Bosons with density-assisted hopping on the Cairo pentagonal lattice at filling 1

Each site of the infinite Cairo pentagonal lattice holds any number of bosons, n = b†b. An A site (1/3 of all) has 4 AB bonds, and a B site has 2 AB bonds and 1 BB bond.
H = −Σ_AB K_ij − ¼ Σ_BB K_ij + Σ u_i, with K_ij = b_i†b_j + (1/8)b_i†(n_i + n_j)b_j + h.c. and u = 4n(n − 1).
Bound e, the lowest energy per site at mean density ⟨n⟩ = 1.

Bounds and percentage ranges are rounded outwards (lower ends down, upper ends up), and the tail's coefficients down. Gaps and other percentages come from the printed numbers.

Anderson's bound writes H as a sum of overlapping cluster Hamiltonians h, each at least its lowest level. A chemical potential handles the density: replacing u by v = u − 2.5n shifts e by −2.5. Each h conserves N = Σ n, so small N can be diagonalized (levels at or near the minimum are rounded down, to certified floors). For the tail of large N, h is bounded by a sum of one-site floors, since K_ij ≤ κ_i + κ_j with κ = (7/8)n + ¼n².
An AB bond, from A to B, has h = −K₁₂ + ¼v₁ + (4/9)v₂. On |0, 2⟩, |1, 1⟩, |2, 0⟩ it is [4/3, −(9/8)√2, 0; −(9/8)√2, −125/72, −(9/8)√2; 0, −(9/8)√2, 3/4]. For N = 0…4 the lowest levels are 0, −1.897, −2.9964, −2.965, −1.937. For whole n the floor is 0.75n² − 2.5n ≥ 2n − 6.75 on A and (55/36)n² − (271/72)n ≥ 2n − 65/12 on B, so h ≥ 2N − 73/6, which is at least −2.1667 from N = 5 on.
A BB bond has h = −¼K₁₂ + (1/9)(v₁ + v₂). On |1, 1⟩, |2, 0⟩ (symmetrized) it is [−5/9, −9/16; −9/16, 1/3]. For N = 0…3 the lowest levels are 0, −0.528, −0.8281, −0.686. For whole n the floor is (55/144)n² − (271/288)n ≥ 0.3n − 229/240 on each end, so h ≥ 0.3N − 229/120, which is at least −0.7084 from N = 4 on.
So e ≥ 2.5 + 4/3 × (−2.9964) + 1/3 × (−0.8281) ≥ −1.772.

For the star of bonds around an A site, let h be 0.91u − 0.88n at the centre, plus the mean of 1.46u − 0.64n − 3.4K over its 4 AB neighbours. For N = 0…8 the lowest levels are 0, −2.258, −3.509, −4.345, −4.799, −4.79, −4.07, −2.735, −0.859. For whole n the floor is 2.79n² − 7.495n ≥ 1.8n − 7.43 on the centre and 1.2475n² − 2.36375n ≥ 1.8n − 3.3375 on each of 4 tips, so h ≥ 1.8N − 20.78, which is at least −4.58 from N = 9 on.
For the star of bonds around a B site, let h be 0.23u − 0.48n at the centre, plus the mean of 0.045u − 0.3K over its 2 AB neighbours, plus 0.04u − 0.08n − 0.125K for its BB neighbour. For N = 0…8 the lowest levels are 0, −0.587, −0.77, −0.891, −0.958, −0.9633, −0.909, −0.798, −0.629, and none is below −0.405 from there to N = 12. For whole n the floor is 0.81375n² − 1.7719n ≥ 0.3n − 1.25815 on the centre, 0.0525n² − 0.22125n ≥ 0.3n − 1.29375 on each of 2 tips and 0.12875n² − 0.34938n ≥ 0.3n − 0.78939 on one tip, so h ≥ 0.3N − 4.63504, which is at least −0.7351 from N = 13 on.
The stars add up to H with u replaced by u − 0.88n, so e ≥ 0.88 + 1/3 × (−4.799) + 2/3 × (−0.9633) ≥ −1.362.

Trial states bound e from above. The best Gutzwiller product of one-site states that was found has probabilities P(0), P(1), … ≈ 0.165, 0.597, 0.216, 0.021, 0.001, <0.001, … with |⟨b⟩| = 0.95 on A, and 0.191, 0.673, 0.130, 0.006, <0.001, … with |⟨b⟩| = 0.83 on B. From its unrounded amplitudes, on-site energy 1.555 and hopping −2.599 give e ≤ −1.044. Products of clusters of 2 sites, holding 1/4 of the AB bonds and 1/2 of the BB bonds, give −1.067. Those of 4 sites, holding 9/16 of the AB bonds, give −1.100.

In the table, a cluster's bonds first have equal weights within a class, each with its share of its ends. Then each u, n and bond gets its own weight. The chemical potential is optimized for every entry. Sectors up to the listed N (lower for a row's smaller clusters) are certified one by one, on symmetric states, which hold the lowest level by Perron–Frobenius. A double star is a bond and every bond that touches it. Gaps from the reweighted bounds to −1.100 are relative to T = 2.59, the size of the hopping energy in the cluster product.
clusters | sites | N ≤ | states in the largest sector | e ≥ (equal) | e ≥ (reweighted) | gap | seconds
bonds | 2, 2 | 24 | 25 | −1.771 | −1.766 | 26% | 0.2
stars | 5, 4 | 16 | 359 | −1.385 | −1.356 | 9.9% | 2
pentagons | 5 | 13 | 1204 | −1.398 | −1.376 | 11% | 0.7
double stars | 7, 6 | 17 | 25038 | −1.346 | −1.285 | 7.1% | 10

Once averaged over the lattice's symmetries, a state has the same ⟨n⟩, ⟨u⟩ and ⟨K⟩ throughout each class, and reweighting exploits that. The optimum of the equally weighted double stars has these uncertified averages (leaving out a cluster whose bonds' best weights are nearly 0, where any missing share lies):
part | averages | its best share of the class's u or K
α: 1 B site of degree 3 | ⟨n⟩ = 0.97, ⟨u⟩ = 1.07 | 0.53
β: 1 A site of degree 4 | ⟨n⟩ = 1.12, ⟨u⟩ = 2.23 | 0.90
γ: 3 B sites of degree 1 | ⟨n⟩ = 0.97, ⟨u⟩ = 0.99 | 0.43
δ: 1 A site of degree 1 | ⟨n⟩ = 1.08, ⟨u⟩ = 1.64 | 0.09
ε: 1 B site of degree 1 | ⟨n⟩ = 0.90, ⟨u⟩ = 0.42 | 0.03
1 AB bond α–β | ⟨K⟩ = 1.80 | 0.34
3 AB bonds β–γ | ⟨K⟩ = 1.94 | 0.50
1 AB bond α–δ | ⟨K⟩ = 1.91 | 0.15
1 BB bond α–ε | ⟨K⟩ = 1.33 | 0.96
After reweighting, ⟨u⟩ = 0.98 on B sites, ⟨u⟩ = 2.00 on A sites, ⟨K⟩ = 1.86 on AB bonds and ⟨K⟩ = 1.50 on BB bonds. Leaving the weights of n, of u or of the bonds unoptimized gives −1.312, −1.336 or −1.330. With all weights free, also making equivalent sites agree on every P(n) up to n = 4 adds nothing visible. Thus −1.285 ≤ e ≤ −1.100, and the Gutzwiller bound is too high by 2.1% to 9.4% of T.

With the hopping scaled by s, using reweighted stars:
s | e ≥ | Gutzwiller e ≤ | its largest |⟨b⟩|
1/4 | −0.066 | 0.000 | 0
1/2 | −0.311 | −0.049 | 0.61
3/4 | −0.758 | −0.451 | 0.86
5/4 | −2.047 | −1.732 | 1.00
As e is concave in s, the true hopping energy at s = 1 is at least (−2.047 + 1.1)/0.25 = −3.788 and at most (−1.1 + 0.311)/0.5 = −1.578.